Counting the bound states of a Morse-like well

(a) A particle on the line has H = −d²/dx² + V with V = e^(−3x) − 6e^(−x) (ħ²/2m = 1). How many levels E₀ < E₁ < … lie below the continuum? Also enclose the highest of them.
(b) As in (a), with V = 9e^(−3x) − 6e^(−x).

Bounds are rounded outwards (lower ones down, upper ones up). Gaps and percentages come from the rounded numbers as printed.

(a) Put y = e^(−x) > 0, so that y′ = −y and V = y³ − 6y. The continuum starts at 0, which is also the min–max value of any level that doesn't exist.

The Morse potential V₀ = 4y² − 10y has levels eₙ = −(2 − n)² for n < 2, and a continuum from 0. Since
  V − V₀ = y³ − 4y² + 4y = y(y − 2)² ≥ 0
min–max gives E₂ ≥ 0. So there are at most two levels.

Take φ = y^(2/3) e^(−5y/3) and the orthogonal χ = (y − 2/5)φ. Matrix elements are taken as (g, Hh) = ∫(g′h′ + Vgh). Averaging over the normalized φ², ⟨yⁿ⁺¹⟩/⟨yⁿ⟩ = (3n + 4)/10, so ⟨y⟩ = 2/5, ⟨y²⟩ = 7/25, ⟨y³⟩ = 7/25, ⟨y⁴⟩ = 91/250 and ⟨y⁵⟩ = 364/625. Then
  (φ, Hφ) = ⟨y³ + 25y²/9 − 74y/9 + 4/9⟩ = 7/25 + 7/9 − 148/45 + 4/9 = −134/75
  (φ, Hχ) = ⟨y⁴ + 107y³/45 − 11y² + 22y/5 − 8/45⟩ = 91/250 + 749/1125 − 77/25 + 44/25 − 8/45 = −117/250
  (χ, Hχ) = ⟨y⁵ + 89y⁴/45 − 3064y³/225 + 167y²/15 − 496y/225 + 16/225⟩ = 364/625 + 8099/11250 − 21448/5625 + 1169/375 − 992/1125 + 16/225 = −51/250
  ‖χ‖² = ⟨y² − 4y/5 + 4/25⟩ = 7/25 − 8/25 + 4/25 = 3/25
The Ritz values solve (E + 134/75)(E + 17/10) = 4563/2500, so E₀ ≤ −523/300 − √((13/300)² + 4563/2500) < −3.095 and E₁ ≤ −523/300 + √((13/300)² + 4563/2500) < −0.391. That is below 0, so the count is exactly two.

The Morse potential V₀ = 169y²/64 − 247y/32 has levels eₙ = −(15/8 − n)² for n < 15/8, and a continuum from 0. Since
  V − V₀ + 1/20 = y³ − 169y²/64 + 55y/32 + 1/20 = (y − 4/3)²(y + 5/192) + y/96 + 1/270 ≥ 0
min–max gives E₁ ≥ −49/64 − 1/20 = −261/320.

So −0.816 ≤ E₁ ≤ −0.391, a gap of 101% of its binding energy. Numerically (uncertified) E₁ ≈ −0.4198. On the same scale the lower bound misses it by 94%, and the upper by 6.9%.

(b) Put y = e^(−x) > 0, so that y′ = −y and V = 9y³ − 6y.

The Morse potential V₀ = 9y² − 9y has levels eₙ = −(1 − n)² for n < 1, and a continuum from 0. Since
  V − V₀ = 9y³ − 9y² + 3y = 9y(y − 1/2)² + 3y/4 ≥ 0
min–max gives E₁ ≥ 0. So there is at most one level.

Take ψ = φ = y e^(−15y/4), so that ψ′/φ = 15y/4 − 1. Averaging over the normalized φ², ⟨yⁿ⁺¹⟩/⟨yⁿ⟩ = 2(n + 2)/15, so ⟨y⟩ = 4/15, ⟨y²⟩ = 8/75 and ⟨y³⟩ = 64/1125. Then
  kinetic = ⟨225y²/16 − 15y/2 + 1⟩ = 3/2 − 2 + 1 = 1/2
  potential = ⟨9y³ − 6y⟩ = 64/125 − 8/5 = −136/125
and E₀ ≤ 1/2 − 136/125 = −147/250 = −0.588. That is below 0, so the count is exactly one.

For real W(x), integrating ‖ψ′ + Wψ‖² by parts gives H = A†A + U, with A = d/dx + W and U = V + W′ − W². As A†A ≥ 0, E₀ ≥ inf U, and a number lies under U if the difference can be written with no negative term. With W = by + a, U = 9y³ − b²y² − (2ab + b + 6)y − a², and inf U is largest near a = 0.873 and b = −2.91. For W = 7/8 − 3y,
  W′ = 3y and W² = 9y² − 21y/4 + 49/64
  U = 9y³ − 9y² + 9y/4 − 49/64
  U + 49/64 = 9y³ − 9y² + 9y/4 = 9y(y − 1/2)² ≥ 0
so E₀ ≥ −49/64 > −0.766.

So −0.766 ≤ E₀ ≤ −0.588, a gap of 30% of its binding energy. Numerically (uncertified) E₀ ≈ −0.5968. On the same scale the lower bound misses it by 28%, and the upper by 1.5%.